Free energy of the Ising antiferromagnet on a three-dimensional net with coordination 5, 6 and 7

The infinite net has sites A, B and C in each cell (x,y,z). The bonds are A–A(1,0,0), A–B, A–B(0,−1,0), A–C, A–C(0,−1,0), A–C(0,0,−1), B–B(1,0,0), B–C, C–C(1,0,0) and their translates, where a bare letter means cell 0. Each site has a spin + or −, and δᵢⱼ is 1 for equal spins and 0 otherwise. The Boltzmann weight has a factor (2/3)^δᵢⱼ for each bond. Up to a shift of the energy's zero, that is H = −ΣJσᵢσⱼ with βJ = −0.203. Z sums these weights on a box of N sites with free boundaries. Bound p = lim (ln Z)/N, which is −βf per site.

Bounds are rounded outwards (lower ones down, upper ones up), and the gaps between them come from the printed numbers.

Label sublattices by x mod 2, and give the states +, − independent probabilities (5/7, 2/7) on A₀; (2/7, 5/7) on A₁; (2/5, 3/5) on B₀; (3/5, 2/5) on B₁; (1/3, 2/3) on C₀; (2/3, 1/3) on C₁. By Gibbs–Bogoliubov, p is at least any state's entropy plus its mean log weight, here 0.6359 + 1.3553 ln(2/3), so p ≥ 0.0863.

Order the sites by z, then y, then x, then letter, and write the weight as a product of one factor W per site, which depends on that site and on a few earlier ones, its shield. Summing over the last site turns its W into a number R(shield), and so on backwards, so each site multiplies Z by between min R and max R. Moving a positive factor from some sites in one W to their translates in another leaves p unchanged, and can make R more even. Each site is numbered 0, and its shield 1, 2, … is the first k of its list, but always includes those before the semicolon, with which it interacts.
A: A(−1,0,0), C(0,−1,0), B(0,−1,0), C(0,0,−1); C(−1,0,0), B(−1,0,0), C(1,−1,0), B(1,−1,0), C(1,0,−1), C(0,1,−1), C(2,−1,0), B(2,−1,0)
B: A, B(−1,0,0); C(−1,0,0), C(0,1,−1), C(1,1,−1), C(1,−1,0), B(1,−1,0), C(1,0,−1), C(−1,1,−1), C(2,1,−1), C(0,2,−1), C(2,−1,0)
C: B, A, C(−1,0,0); C(0,1,−1), C(1,1,−1), C(1,−1,0), B(1,−1,0), C(1,0,−1), B(−1,0,0), C(−1,1,−1), C(2,1,−1), C(2,−1,0)
Shield states are listed up to reversing all spins.

With nothing moved, only the sites that interact with site 0 matter.
A: W = (2/3)^(δ₀₁ + δ₀₂ + δ₀₃ + δ₀₄), so R(++++) = 16/81 + 1 = 97/81, R(++−−) = R(+−+−) = R(+−−+) = 2×4/9 = 8/9, and otherwise R = 26/27.
B: W = (2/3)^(δ₀₁ + δ₀₂), so R(++) = 4/9 + 1 = 13/9, R(+−) = 2×2/3 = 4/3.
C: W = (2/3)^(δ₀₁ + δ₀₂ + δ₀₃), so R(+++) = 8/27 + 1 = 35/27, R(++−) = R(+−+) = R(+−−) = 4/9 + 2/3 = 10/9.
Hence 8/9 × 4/3 × 10/9 ≤ e^(3p) ≤ 97/81 × 13/9 × 35/27, and 0.091 ≤ p ≤ 0.270.

At k = 2, move factors from 2,3 of A to 0,1 of C.
A: W = (2/3)^(δ₀₁ + δ₀₂ + δ₀₃ + δ₀₄) · (4/5)^δ₂₃, so R(++++) = 64/405 + 4/5 = 388/405, R(+++−) = R(+−−−) = 32/135 + 8/15 = 104/135, R(++−+) = R(+−++) = 8/27 + 2/3 = 26/27, R(++−−) = R(+−+−) = 2×4/9 = 8/9, R(+−−+) = 2×16/45 = 32/45.
B: W = (2/3)^(δ₀₁ + δ₀₂), so R(++) = 4/9 + 1 = 13/9, R(+−) = 2×2/3 = 4/3.
C: W = (2/3)^(δ₀₁ + δ₀₂ + δ₀₃) · (5/4)^δ₀₁, so R(+++) = 10/27 + 1 = 37/27, R(++−) = R(+−+) = 5/9 + 2/3 = 11/9, R(+−−) = 5/6 + 4/9 = 23/18.
Hence 32/45 × 4/3 × 11/9 ≤ e^(3p) ≤ 26/27 × 13/9 × 37/27, and 0.049 ≤ p ≤ 0.216.

At k = 5, move factors from 3,4 of A to 0,4 of B; 2,3 of A to 0,1 of C; 2,3 of C to 0,5 of A; 1,2 of C to 0,1 of B and 1,3 of C to 0,3 of B.
A: W = (2/3)^(δ₀₁ + δ₀₂ + δ₀₃ + δ₀₄) · (13/14)^(δ₂₃ + δ₃₄) · (12/11)^δ₀₅, so R(+++++) = 1.048, R(++++−) = 0.170 + 0.941 = 1.111, R(+++−+) = R(+−+++) = 0.9192, R(+++−−) = R(+−++−) = 0.9505, R(++−++) = 0.9899, R(++−+−) = 1.024, R(+−+−+) = R(+−+−−) = 0.9293, R(+−−−+) = 0.8826, R(+−−−−) = 0.5748 + 0.2787 = 0.8535, and otherwise R = 0.8629.
B: W = (2/3)^(δ₀₁ + δ₀₂) · (14/13)^(δ₀₁ + δ₀₃ + δ₀₄), so R(+++++) = R(++++−) = 0.555 + 1 = 1.555, R(+++−+) = R(+++−−) = R(++−++) = R(++−+−) = 0.515 + 1.077 = 1.592, R(++−−+) = R(++−−−) = 0.4786 + 1.1598 ≈ 1.638, R(+−+++) = R(+−++−) = 0.8327 + 0.6667 ≈ 1.499, and otherwise R = 1.491.
C: W = (2/3)^(δ₀₁ + δ₀₂ + δ₀₃) · (14/13)^(δ₀₁ − δ₁₂ − δ₁₃) · (11/12)^δ₂₃, so R(+++++) = R(++++−) = R(+++−+) = R(+++−−) = 0.2522 + 0.7904 ≈ 1.043, R(+−−++) = R(+−−+−) = R(+−−−+) = R(+−−−−) = 0.6581 + 0.4074 ≈ 1.066, and otherwise R = 1.063.
Hence, rounding outwards, 0.8535 × 1.491 × 1.042 ≤ e^(3p) ≤ 1.111 × 1.639 × 1.066, and 0.094 ≤ p ≤ 0.222.

Next, arbitrary moved factors are optimized for each side separately, the lower one by a local search. The upper bound is then the Markov entropy decomposition, which replaces the entropy per site by that of a site given its shield. Gaps are relative to Δ = p − 0.0849, the gain over uniformly random states, which is 0.0591 at the midpoint of the best bounds.
k | shield states | p ≥ | p ≤ | gap/Δ | time
2 | 14 | 0.091 | 0.199 | 183% | 0.06 s
3 | 16 | 0.108 | 0.188 | 135% | 0.06 s
4 | 24 | 0.112 | 0.180 | 115% | 0.06 s
5 | 48 | 0.112 | 0.175 | 107% | 0.07 s
6 | 96 | 0.119 | 0.171 | 88% | 0.09 s
8 | 384 | 0.126 | 0.163 | 63% | 0.2 s
10 | 1,536 | 0.137 | 0.153 | 27% | 1 s
12 | 6,144 | 0.137 | 0.151 | 24% | 23 s

The Bethe approximation, 0.1462, is not excluded by the bounds. At k = 8, the upper bound is 0.270 with nothing moved, no better with one-site factors, 0.164 with pairs, no better with triples and 0.163 with four-site factors, as with all factors.

The local distribution that attains the k = 12 upper bound has, uncertified, ⟨δᵢⱼ⟩ = 0.382, against 0.452 in the product state. With the weight (2/3)^(δᵢⱼ) changed to w^(δᵢⱼ), w = 5/9 gives p ≤ −0.036 and w = 4/5 gives p ≤ 0.378. As p is convex in ln w, with slope 3⟨δᵢⱼ⟩, chords to p ≥ 0.137 prove 0.31 ≤ ⟨δᵢⱼ⟩ ≤ 0.45, averaged over bonds.